BeB⁸⁺ at a bond length of 0.2: a lower bound from the local energy, built term by term

An electron moves around two fixed nuclei on the z axis: A, of charge 5, at z = −0.1, and B, of charge 4, at z = 0.1. The boron nucleus is A, not B. The electron's distances are a from A and b from B. E is the ground-state energy. In atomic units, without the constant Coulomb energy between A and B,
  H = −∇²/2 + V, with V = −5/a − 4/b.
A large variational calculation gives E ≈ −30.5325 (computed), and the continuum starts at 0. The task is to prove a lower bound without a basis set.

The configurations are |a − b| ≤ 0.2 ≤ a + b. Let c = (a² + b² − 0.04)/(2ab), the cosine of the angle between the directions to A and B. The lowest state is unique and has no nodes, so it is a function of a and b. With Δ = ∇²,
  |∇a|² = 1, |∇b|² = 1, ∇a·∇b = c, Δa = 2/a, Δb = 2/b.

The local energy of φ = exp(−S) is
  W = Hφ/φ = V + ΔS/2 − |∇S|²/2.
For any state ψ of this form, integration by parts gives ⟨ψ|H − W|ψ⟩ = ∫|∇ψ − ψ∇φ/φ|²/2 ≥ 0, so E ≥ inf W (Barta's inequality). Here S must be finite inside the region. It may have cusps, but no kink across a surface, which would add a delta function to W. W is concave in the coefficients of S, so optimizing them is a convex problem with one constraint for each configuration, and only a few constraints are active. Adding a multiple of f to S changes W at the rate Δf/2 − ∇S·∇f. It can raise the best bound by at most its coefficient times the sum of these rates, weighted by the active constraints' Lagrange multipliers. Limits are for ε → 0⁺. Where W diverges, the constraint is that its leading coefficient is not negative, and the rates are those of that coefficient. The rates use the printed coefficients. Multipliers and optimized values are only computed. The multipliers add up to 1, apart from those where W diverges, and negligible ones are left out. “Proved” means that W ≥ the bound, with its denominators cleared, was verified rigorously for all configurations by Bernstein subdivision. Proved bounds are rounded down, and the gaps and their percentages come from the bounds and E as printed.

Start with S = αa + βb, for which
  W = (α − 5)/a + (β − 4)/b − α²/2 − β²/2 − αβc.
With β = 4 and α = 5, E ≥ −40.5 is proved, which leaves a gap of 10 to the computed E.
At the optimum, the active constraints are:
  (1) a = 0.2, b = 0.4 (on the axis, on the side of A): W = −α²/2 − αβ − β²/2 + 5α + 5β/2 − 35, multiplier 1
  (2) a = 0.2 + ε, b = ε (at B): εW → β − 4, multiplier 6.5
  (3) a = ε, b = 0.2 + ε (at A): εW → α − 5, multiplier 4
Constraint (1) lies on a = b − 0.2, where
  W = (β − 4)/b − (α + β)²/2 + 5(α − 5)/(5b − 1).

Each new term comes from a scan of simple ones, with constants sized from the variational wave function. Every candidate in turn is added, with all the coefficients roughly optimized, and one is picked by how much of the gap it closes, with a penalty for a long Δf. The other candidates shown are sampled afterwards, favouring those that gain, but leaving out any that beat it or nearly tie. Pairs of the candidates shown are tried too, though some may be skipped. A pair is kept only if it looks clearly better than those tried that include the term picked and have no tiny coefficient. The search also tries dropping a term that it added earlier, or changing any constant in it. These tries are reported only when they are adopted.

Round 1. About 35 candidates are tried for a term γf, including these:
  f = ln(0.2 + a² + b²), Δf = 4(16 + 25a² + 25b²)/(1 + 5a² + 5b²)².
  f = (a − b)²/(0.03 + (a − b)²), Δf = 24(3 − 525a² + 1050ab − 525b² + 2500a⁴ − 10000a³b + 15000a²b² − 10000ab³ + 2500b⁴)/(ab(3 + 100a² − 200ab + 100b²)³).
  f = ln(0.2 + a), Δf = 2/(a(0.2 + a)) − 1/(0.2 + a)².
  f = ln(0.7 − a + b), Δf = −2/(a(0.7 − a + b)) + 2/(b(0.7 − a + b)) + 2(c − 1)/(0.7 − a + b)².
  f = ln(0.5 + a), Δf = 2/(a(0.5 + a)) − 1/(0.5 + a)².
  f = ln(0.7 + a − b), Δf = 2/(a(0.7 + a − b)) − 2/(b(0.7 + a − b)) + 2(c − 1)/(0.7 + a − b)².
With all the coefficients optimized again:
  f | rates at (1), (2), (3) | weighted sum | best γ | bound
  ln(0.2 + a² + b²) | −17, 0, 0 | −17 | no gain (meaning under about 1% of what is left to gain)
  (a − b)²/(0.03 + (a − b)²) | −6.1, −2.4, −2.4 | −31 | −0.19 | −35.8
  ln(0.2 + a) | −13, 0, 5 | 7 | no gain
  ln(0.7 − a + b) | −2.8, 2, −1.1 | 5.8 | 2.8 | −32.0
  ln(0.5 + a) | −6.7, 0, 2 | 1.3 | no gain
  ln(0.7 + a − b) | 5, −1.1, 2 | 5.9 | 2.6 | −32.4
Keep ln(0.7 − a + b), so that S = αa + βb + γ ln(0.7 − a + b).
With γ = 2.8, β = −0.8 and α = 8.3, E ≥ −32.01 is proved, which leaves a gap of 1.5.
At the optimum, the active constraints are:
  (1) a = 0.23, b = 0.145 (on the side of B): multiplier 0.76
  (2) a = 0.087, b = 0.287 (on the axis, on the side of A): multiplier 0.24

Round 2. About 35 candidates are tried for a term δf, including these:
  f = b²/(0.2 + b²), Δf = −10(5b² − 3)/(1 + 5b²)³.
  f = ln(0.5 + a² + b²), Δf = 8(77 + 50a² + 50b²)/(25(1 + 2a² + 2b²)²).
  f = ln(0.2 + a + b), Δf = 1/(ab).
  f = ln(a + b), Δf = 2/(a(a + b)) + 2/(b(a + b)) − 2(1 + c)/(a + b)².
  f = ln(0.7 + a − b).
With all the coefficients optimized again:
  f | rates at (1), (2) | weighted sum | best δ | bound
  b²/(0.2 + b²) | 4.0, −6.2 | 1.6 | 0.23 | −31.66
  ln(0.5 + a² + b²) | 2.4, −0.14 | 1.8 | 0.30 | −31.46
  ln(0.2 + a + b) | −4.7, −6.1 | −5.0 | −0.14 | −31.27
  ln(a + b) | −11, −14 | −12 | −0.051 | −31.40
  ln(0.7 + a − b) | −4.0, 16 | 0.8 | 0.93 | −31.47
Keep ln(0.2 + a + b), so that S = αa + βb + γ ln(0.7 − a + b) + δ ln(0.2 + a + b).
With δ = −0.14, γ = 2.7, β = −0.45 and α = 8.36, E ≥ −31.29 is proved, which leaves a gap of 0.76.
At the optimum, the active constraints are:
  (1) a = 0.204, b = 0.12 (on the side of B): multiplier 0.39
  (2) a = 0.216, b = 0.132 (on the side of B): multiplier 0.25
  (3) a = 0.072, b = 0.272 (on the axis, on the side of A): multiplier 0.21
  (4) a = 1/ε, b = 1/ε + 0.2 (far away, on the axis, on the side of A): W → −α²/2 − αβ − β²/2, multiplier 0.15

Round 3. Try other constants in the term ln(0.7 − a + b), written as ln(0.2 + k − a + b):
  k = 0.1: −33.13
  k = 0.2: −32.17
  k = 1: −30.85
Keep k = 1, so that S = αa + βb + γ ln(1.2 − a + b) + δ ln(0.2 + a + b).
With δ = −0.15, γ = 7.8, β = −3.094 and α = 10.95, E ≥ −30.86 is proved, which leaves a gap of 0.33.
At the optimum, the active constraints are:
  (1) a = 0.205, b = 0.13 (on the side of B): multiplier 0.66
  (2) a = 0.072, b = 0.272 (on the axis, on the side of A): multiplier 0.19
  (3) a = 1/ε, b = 1/ε + 0.2 (far away, on the axis, on the side of A): W → −α²/2 − αβ − β²/2, multiplier 0.15

Round 4. About 30 candidates are tried for a term ηf, including these:
  f = ln(0.4 − a + b), Δf = −2/(a(0.4 − a + b)) + 2/(b(0.4 − a + b)) + 2(c − 1)/(0.4 − a + b)².
  f = ab/(0.2 + ab), Δf = −(1 − 75a² − 5ab − 75b² + 125a³b + 125ab³)/(5ab(1 + 5ab)³).
  f = ln(0.2 + a² + b²).
  f = a²/(0.2 + a²), Δf = −10(5a² − 3)/(1 + 5a²)³.
  f = a/(0.1 + b), Δf = 2/(a(0.1 + b)) − 2a/(b(0.1 + b)²) − 2c/(0.1 + b)² + 2a/(0.1 + b)³.
  f = (a − b)⁶, Δf = 12(a − b)⁵/a − 12(a − b)⁵/b + 60(1 − c)(a − b)⁴.
With all the coefficients optimized again:
  f | rates at (1), (2), (3) | weighted sum | best η | bound
  ln(0.4 − a + b) | 2.9, −17, 0 | −1.3 | −0.22 | −30.59
  ab/(0.2 + ab) | 2.2, 8.3, 0 | 3.0 | 0.0041 | −30.84
  ln(0.2 + a² + b²) | 8.0, 0.45, 0 | 5.4 | 0.0026 | −30.84
  a²/(0.2 + a²) | 0.87, 8.8, 0 | 2.2 | 0.0030 | −30.85
  a/(0.1 + b) | −1.3, 14, 0 | 1.8 | 0.021 | −30.83
  (a − b)⁶ | 0.00057, −0.020, 0 | −0.0034 | −21 | −30.82
Keep ln(0.4 − a + b), so that S = αa + βb + γ ln(1.2 − a + b) + δ ln(0.2 + a + b) + η ln(0.4 − a + b).
With η = −0.214, δ = −0.155, γ = 9.37, β = −3.909 and α = 11.73, E ≥ −30.593 is proved, which leaves a gap of 0.061.
At the optimum, the active constraints are:
  (1) a = 0.192, b = 0.146 (on the side of B): multiplier 0.54
  (2) a = 0.086, b = 0.252 (on the side of A): multiplier 0.25
  (3) a = 1/ε, b = 1/ε + 0.2 (far away, on the axis, on the side of A): W → −α²/2 − αβ − β²/2, multiplier 0.15
  (4) a = 0.27, b = 0.07 (on the axis, on the side of B): multiplier 0.06
Constraint (4) lies on a = 0.2 + b, where
  W = (β + γ + 5η − 4)/b + 5(α − γ − 5η − 5)/(1 + 5b) + 5δ/((1 + 5b)(0.4 + 2b)) + δ/(b(0.4 + 2b)) − 2δ/(0.4 + 2b)² − (α + β + 2δ/(0.4 + 2b))²/2.

Round 5. About 25 candidates are tried for a term ζf, including these:
  f = (a − b)²/(1/200 + (a − b)²), Δf = 16(1 − 675a² + 1350ab − 675b² + 5000a⁴ − 20000a³b + 30000a²b² − 20000ab³ + 5000b⁴)/(ab(1 + 200a² − 400ab + 200b²)³).
  f = ln(a + b).
  f = ln(0.4 + a − b), Δf = 2/(a(0.4 + a − b)) − 2/(b(0.4 + a − b)) + 2(c − 1)/(0.4 + a − b)².
  f = a/(0.3 + b), Δf = 2/(a(0.3 + b)) − 2a/(b(0.3 + b)²) − 2c/(0.3 + b)² + 2a/(0.3 + b)³.
  f = a²/(0.2 + a²).
  f = a², Δf = 6. It makes ε²W → −2ζ² at a = 1/ε + 0.2, b = 1/ε, so ζ = 0.
  f = ln(0.5 + a).
With all the coefficients optimized again:
  f | rates at (1), (2), (3), (4) | weighted sum | best ζ | bound
  (a − b)²/(1/200 + (a − b)²) | −44, −17, 0, −10 | −29 | −0.000065 | −30.589
  ln(a + b) | −4.3, −5.6, 0, −7.0 | −4.1 | −0.0030 | −30.578
  ln(0.4 + a − b) | −8.00, 24.2, 0, −17.6 | 0.67 | 0.011 | −30.587
  a/(0.3 + b) | −1.2, 7.8, 0, −25 | −0.20 | no gain
  a²/(0.2 + a²) | 1.6, 8.0, 0, −5.3 | 2.5 | 0.0042 | −30.584
  ln(0.5 + a) | −0.75, 7.1, 0, −5.4 | 1.0 | 0.0087 | −30.583
Keep ln(a + b), so that S = αa + βb + γ ln(1.2 − a + b) + δ ln(0.2 + a + b) + η ln(0.4 − a + b) + ζ ln(a + b).
With ζ = −0.003, η = −0.21, δ = −0.15, γ = 9.315, β = −3.875 and α = 11.6955, E ≥ −30.581 is proved, which leaves a gap of 0.049.
At the optimum, the active constraints are:
  (1) a = 0.226, b = 0.18 (on the side of B): multiplier 0.4499
  (2) a = 0.118, b = 0.284 (on the side of A): multiplier 0.39
  (3) a = 0.125, b = 0.075 (between A and B, on the side of B): multiplier 0.08
  (4) a = 1/ε, b = 1/ε + 0.2 (far away, on the axis, on the side of A): W → −α²/2 − αβ − β²/2, multiplier 0.08
  (5) a = 0.015, b = 0.185 (between A and B, on the side of A): multiplier 0.0001
  (6) a = 0.2 + ε, b = ε (at B): εW → β + γ + 5δ/2 + 5ζ + 5η − 4, multiplier 0.61
Constraint (3) lies on a = 0.1 + 0.5ℓ, b = 0.1 − 0.5ℓ for some ℓ, where
  W = 5(2α + 5δ + 10ζ − 10)/(1 + 5ℓ) − 50η/((1 + 5ℓ)(2 − 5ℓ)) − 50γ/((1 + 5ℓ)(6 − 5ℓ)) + 5(2β + 5δ + 10ζ − 8)/(1 − 5ℓ) + 50η/((1 − 5ℓ)(2 − 5ℓ)) + 50γ/((1 − 5ℓ)(6 − 5ℓ)) − 50η/(2 − 5ℓ)² − 50γ/(6 − 5ℓ)² − (α − β − 10η/(2 − 5ℓ) − 10γ/(6 − 5ℓ))²/2.

Round 6. About 25 candidates are tried for a term κf, including these:
  f = ln(0.4 + a − b).
  f = ln(0.25 + a − b), Δf = 2/(a(0.25 + a − b)) − 2/(b(0.25 + a − b)) + 2(c − 1)/(0.25 + a − b)².
  f = a/(0.3 + b).
  f = a². It makes ε²W → −2κ² at a = 1/ε + 0.2, b = 1/ε, so κ = 0.
  f = (a − b)²/(1/200 + (a − b)²).
  f = ln(0.2 + a² + b²).
  f = (a − b)⁶.
With all the coefficients optimized again:
  f | rates at (1), (2), (3), (4), (5), (6) | weighted sum | best κ | bound
  ln(0.4 + a − b) | −5.52, 15.7, −24.3, 0, 205, −1.67 | 0.70 | 0.011 | −30.575
  ln(0.25 + a − b) | −10.1, 26.7, −43.8, 0, 386, −2.22 | 1.0 | no gain
  a/(0.3 + b) | −3.1, 1.9, 17, 0, 140, −2.2 | −0.62 | no gain
  (a − b)²/(1/200 + (a − b)²) | −30, −11, −180, 0, −120, −0.99 | −33 | −0.000065 | −30.577
  ln(0.2 + a² + b²) | 1.9, −0.88, 27, 0, 28, 0 | 2.7 | 0.0012 | −30.576
  (a − b)⁶ | 0.000061, 0.00086, 0.00036, 0, 0.0025, −0.0019 | −0.00077 | −6.9 | −30.576
Keep ln(0.4 + a − b), so that S = αa + βb + γ ln(1.2 − a + b) + δ ln(0.2 + a + b) + η ln(0.4 − a + b) + ζ ln(a + b) + κ ln(0.4 + a − b).
With κ = 0.01, ζ = −0.003, η = −0.2, δ = −0.15, γ = 9.125, β = −3.7183 and α = 11.538, E ≥ −30.576 is proved, which leaves a gap of 0.044.
At the optimum, the active constraints are:
  (1) a = 0.128, b = 0.276 (on the side of A): multiplier 0.5
  (2) a = 0.236, b = 0.173 (on the side of B): multiplier 0.24
  (3) a = 0.13, b = 0.07 (between A and B, on the side of B): multiplier 0.1
  (4) a = 0.3, b = 0.1 (on the axis, on the side of B): multiplier 0.08
  (5) a = 1/ε, b = 1/ε + 0.2 (far away, on the axis, on the side of A): W → −α²/2 − αβ − β²/2, multiplier 0.08

Round 7. About 25 candidates are tried for a term νf, including these:
  f = ln(0.25 + a − b).
  f = ln(0.2 + a² + b²).
  f = a². It makes ε²W → −2ν² at a = 1/ε + 0.2, b = 1/ε, so ν = 0.
  f = (a − b)⁶.
  f = b²/(0.1 + b²), Δf = 6/(0.1 + b²) − 14b²/(0.1 + b²)² + 8b⁴/(0.1 + b²)³.
  f = b²/(0.03 + b²), Δf = 6/(0.03 + b²) − 14b²/(0.03 + b²)² + 8b⁴/(0.03 + b²)³.
With all the coefficients optimized again:
  f | rates at (1), (2), (3), (4), (5) | weighted sum | best ν | bound
  ln(0.25 + a − b) | 10, −10, −45, −15, 0 | −3.1 | −0.0035 | −30.567
  ln(0.2 + a² + b²) | −0.15, 1.4, 27, −3.0, 0 | 2.7 | 0.0012 | −30.572
  (a − b)⁶ | 0.0022, 0.00020, 0.00074, −0.013, 0 | 0.00018 | 11 | −30.573
  b²/(0.1 + b²) | −6.66, 0.829, 26.2, 9.71, 0 | 0.27 | no gain
  b²/(0.03 + b²) | −8.5, −7.8, 62, 10, 0 | 0.88 | no gain
Keep ln(0.25 + a − b), so that S = αa + βb + γ ln(1.2 − a + b) + δ ln(0.2 + a + b) + η ln(0.4 − a + b) + ζ ln(a + b) + κ ln(0.4 + a − b) + ν ln(0.25 + a − b).
With ν = −0.004, κ = 0.045, ζ = −0.003, η = −0.173, δ = −0.1502, γ = 8.612, β = −3.29 and α = 11.109, E ≥ −30.569 is proved, which leaves a gap of 0.037.

In all, S = 11.109a − 3.29b + 8.612 ln(1.2 − a + b) − 0.1502 ln(0.2 + a + b) − 0.173 ln(0.4 − a + b) − 0.003 ln(a + b) + 0.045 ln(0.4 + a − b) − 0.004 ln(0.25 + a − b)
gives E ≥ −30.569. The gap is 0.37% of the first one, and 0.12% of the binding energy. Optimized, all the terms give −30.567, and leaving out one that was added earlier would give:
  without ln(1.2 − a + b): −30.90
  without ln(0.2 + a + b): −30.722
  without ln(0.4 − a + b): −30.655
  without ln(a + b): −30.579
  without ln(0.4 + a − b): −30.578